Bounds on the charge gap of a C₁₂H₁₂ non-Kekulé diradical with one pentagon in the Hubbard model

The molecule is C₁₂H₁₂, with the SMILES [CH2]C1=CC(=CC=CC=C)C=C1[CH2]. Its 12 carbons, numbered in that order, have one π orbital each, and the 12 bonds are 1–2–…–9, 10–11–12, 2–11 and 4–10. The Hamiltonian is H = −t Σ hᵢⱼ + U Σ nᵢ↑nᵢ↓, where hᵢⱼ = Σσ (c†ᵢσ cⱼσ + h.c.) hops along a bond. Here t = 1 and U = 1, so energies are in units of t.

E(N) is the lowest energy of this finite lattice model with N π electrons and any spin. We bound Δ = E(13) + E(11) − 2E(12), the model's ionization energy less its electron affinity.

Bounds are rounded outwards (lower ones down, upper ones up). Differences and percentages come from the printed numbers.

The Hückel levels are −2.3053, −1.7772, −1.3572, −1, −0.7778, 0 (twice), 0.5593, 1, 1.6331, 2 and 2.0250, so 12 free electrons leave an open shell, with two in the two orbitals at 0.

energy | N = 11 | N = 12 | N = 13 | second difference
free electrons | −14.4350 | −14.4350 | −14.4350 | 0.0000
least interaction energy | 0 | 0 | 1 | 1
best determinant found (upper bounds) | −11.957 | −11.603 | −10.972 | 0.277
Lanczos vector (upper bounds) | −12.161 | −11.798 | −11.180 | 0.255

The Lanczos vectors have spins 1/2, 1 and 1/2. To prove Δ > 0, lower bounds on E(11) and E(13) must add up to more than 2×(−11.798) = −23.596. For each N we minimize ⟨H⟩ over moments for which ⟨A†B⟩ is a positive semidefinite matrix and ⟨A†(Σnᵢ − N)⟩ = 0, averaging over the symmetry (1↔12, 2↔11, 3↔10), and verify the dual solution in interval arithmetic. For N = 11 and 13 every multiplet has a member with total Sᶻ = ½, so that is fixed too. Rung 0 draws A and B from 1, cᵢσ, nᵢ, nᵢ↑nᵢ↓, cᵢ↑cᵢ↓ and the spins Sᵢ, and each later rung adds a family, all together with adjoints, spin-rotated images and i ↔ j.

rung | added | most moments | seconds | E(11) ≥ | E(12) ≥ | E(13) ≥ | Δ ≥ | Δ ≤
0 | – | 564 | 1 | −14.433 | −14.418 | −13.435 | −4.272 | 5.495
1 | nᵢ↓cᵢ↑ on the 12 atoms | 810 | 1.4 | −12.456 | −12.187 | −11.505 | −0.365 | 1.033
2 | Sᶻᵢcⱼ↑ + S⁻ᵢcⱼ↓ on the 12 bonds | 1690 | 9.3 | −12.318 | −11.966 | −11.347 | −0.069 | 0.591
3 | Sᶻᵢcₖ↑ + S⁻ᵢcₖ↓ on the 15 pairs i, k two bonds apart | 3501 | 54 | −12.250 | −11.908 | −11.276 | 0.070 | 0.475

Rung 3 is the first to prove Δ > 0. By the last, 12 electrons are favoured over both 11 and 13 for every chemical potential between −11.798 + 12.250 = 0.452 and −11.276 + 11.798 = 0.522. The last brackets on the three energies are 0.089, 0.110 and 0.096 wide, which makes that on Δ 0.405 wide, or 159% of the trial states' |Δ|.

Rung 2 gives these bounds when it is told less about the sector.

rung 2 with | E(11) ≥ | E(12) ≥ | E(13) ≥ | Δ ≥ | Δ ≤
no condition on Sᶻ | −12.373 | −11.966 | −11.394 | −0.171 | 0.591
only ⟨Σnᵢ⟩ = N | −12.373 | −11.966 | −11.394 | −0.171 | 0.591

These are some of the last rung's uncertified moments, with the symmetry-averaged trial states' in brackets.

moment | N = 11 | N = 12 | N = 13
⟨n₁⟩ | 0.841 (0.890) | 0.946 (0.949) | 1.061 (1.021)
⟨n₂⟩ | 0.983 (1.001) | 1.012 (1.012) | 1.046 (1.030)
⟨n₃⟩ | 0.923 (0.980) | 1.039 (1.044) | 1.160 (1.108)
⟨n₄⟩ | 0.982 (0.995) | 1.018 (1.018) | 1.058 (1.047)
⟨n₅⟩ | 0.860 (0.766) | 0.992 (0.986) | 1.110 (1.192)
⟨n₆⟩ | 0.956 (0.956) | 1.002 (1.001) | 1.043 (1.045)
⟨n₇⟩ | 0.865 (0.778) | 0.997 (0.992) | 1.114 (1.191)
Σ⟨nᵢ↑nᵢ↓⟩ | 1.909 (2.049) | 2.297 (2.406) | 2.885 (3.024)

For other values of U rung 2 gives:

U | E(11) | E(12) | E(13) | Δ ≥ | trial Δ | Δ ≤
2 | [−10.710, −10.328] | [−9.975, −9.627] | [−8.760, −8.375] | −0.216 | 0.551 | 1.247
4 | [−8.555, −7.822] | [−7.179, −6.600] | [−4.617, −3.916] | 0.028 | 1.462 | 2.620
8 | [−6.436, −5.469] | [−4.320, −3.775] | [1.531, 2.441] | 2.645 | 4.522 | 5.612
16 | [−4.911, −3.933] | [−2.291, −1.967] | [11.082, 12.006] | 10.105 | 12.007 | 12.655